Free energy of the Ising ferromagnet in a field on the face-centred cubic lattice

The infinite face-centred cubic lattice has a site at each integer (x,y,z). Bonds join sites that differ by (1,0,0), (0,1,0), (0,0,1), (1,−1,0), (1,0,−1) or (0,1,−1). Each site has a spin + or −, and δᵢⱼ is 1 for equal spins and 0 otherwise, while uᵢ is 1 for + and 0 for −. The Boltzmann weight has a factor (11/10)^δᵢⱼ for each bond and (3/2)^uᵢ for each site. Up to a shift of the energy's zero, that is H = −ΣJσᵢσⱼ − hΣσᵢ with βJ = 0.048 and βh = 0.203. Z sums these weights on a box of N sites with free boundaries. Bound p = lim (ln Z)/N, which is −βf per site.

Bounds are rounded outwards (lower ones down, upper ones up). Gaps and percentages come from the printed numbers, unless stated otherwise.

Give the states +, − independent probabilities (5/7, 2/7) on every site. By Gibbs–Bogoliubov, p is at least any state's entropy plus its mean log weight, here 0.5983 + (174/49) ln(11/10) + (5/7) ln(3/2), so p ≥ 1.2263.

Order the sites by z, then y, then x, and write the weight as a product of one factor W per site, which depends on that site and on a few earlier ones, its shield. Summing over the last site turns its W into a number R(shield), and so on backwards, so each site multiplies Z by between min R and max R. Moving a positive factor from some sites in one W to their translates in another leaves p unchanged, and can make R more even. Site 0 is the origin, and its shield is the first k of 1, 2, … = (−1,0,0), (1,−1,0), (0,−1,0), (0,1,−1), (1,0,−1), (0,0,−1), (1,1,−1), (2,−1,0), (0,2,−1), (−1,2,−1), (−1,1,−1), (2,0,−1), (1,2,−1), (2,1,−1).

With nothing moved, only the sites that interact with site 0 matter.
W = (11/10)^(δ₀₁ + δ₀₂ + δ₀₃ + δ₀₄ + δ₀₅ + δ₀₆) · (3/2)^u₀. The 64 sums run from R(+−−−−−) = 1.650 + 1.611 = 3.261 to R(++++++) = 2.657 + 1 = 3.657.
Hence, rounding outwards, 3.260 ≤ e^p ≤ 3.658, and 1.181 ≤ p ≤ 1.297.

At k = 6, move factors from 1 to 0; 2 to 0; 3 to 0; 4 to 0 and 6 to 0.
W = (11/10)^(δ₀₁ + δ₀₂ + δ₀₃ + δ₀₄ + δ₀₅ + δ₀₆) · (3/2)^u₀ · (33/32)^(5u₀ − u₁ − u₂ − u₃ − u₄ − u₆). The 64 sums run from R(++++−−) = 2.265 + 1.070 = 3.335 to R(−−−−+−) = 1.924 + 1.611 = 3.535.
Hence, rounding outwards, 3.334 ≤ e^p ≤ 3.535, and 1.204 ≤ p ≤ 1.263.

Next, arbitrary moved factors are optimized for each side separately, the lower one by a local search. The upper bound is then the Markov entropy decomposition, which replaces the entropy per site by that of a site given its shield. Gaps are relative to Δ = p − 1.1818, the gain over uniformly random states, which is 0.0502 at the midpoint of the best bounds.
k | shield states | p ≥ | p ≤ | gap/Δ | time
6 | 64 | 1.227 | 1.241 | 28% | 0.2 s
7 | 128 | 1.228 | 1.239 | 22% | 0.3 s
8 | 256 | 1.2285 | 1.2384 | 20% | 0.4 s
9 | 512 | 1.2291 | 1.2364 | 15% | 0.7 s
10 | 1,024 | 1.2298 | 1.2362 | 13% | 1 s
11 | 2,048 | 1.2306 | 1.2345 | 7.8% | 3 s
12 | 4,096 | 1.2313 | 1.2327 | 2.8% | 3 s
13 | 8,192 | 1.2313 | 1.2327 | 2.8% | 8 s
14 | 16,384 | 1.2314 | 1.2326 | 2.4% | 26 s

Adding (2,0,−1) at k = 12 divides the gap by 2.8, while adding (1,2,−1) at k = 13 doesn't change it to the digits shown. The Bethe approximation, 1.2312, lies 0.40% of Δ below the best lower bound. At k = 9, the upper bound is 1.297 with nothing moved, 1.2576 with one-site factors, 1.2369 with pairs, 1.2365 with triples and 1.2364 with four-site factors, as with all factors. Leaving one site that doesn't interact with site 0 out of the k = 9 shield raises the unrounded upper bound by these shares of Δ: (1,1,−1) 3.9%, (2,−1,0) 0.12%, (0,2,−1) 3.9%.

The local distribution that attains the k = 14 upper bound has, uncertified, ⟨δᵢⱼ⟩ = 0.602 and ⟨uᵢ⟩ = 0.696, against 0.592 and 0.714 in the product state. With the weight (3/2)^(uᵢ) changed to w^(uᵢ), w = 15/11 gives p ≤ 1.1682 and w = 33/20 gives p ≤ 1.3007. As p is convex in ln w, with slope ⟨uᵢ⟩, chords to p ≥ 1.2314 prove 0.663 ≤ ⟨uᵢ⟩ ≤ 0.728, averaged over sites.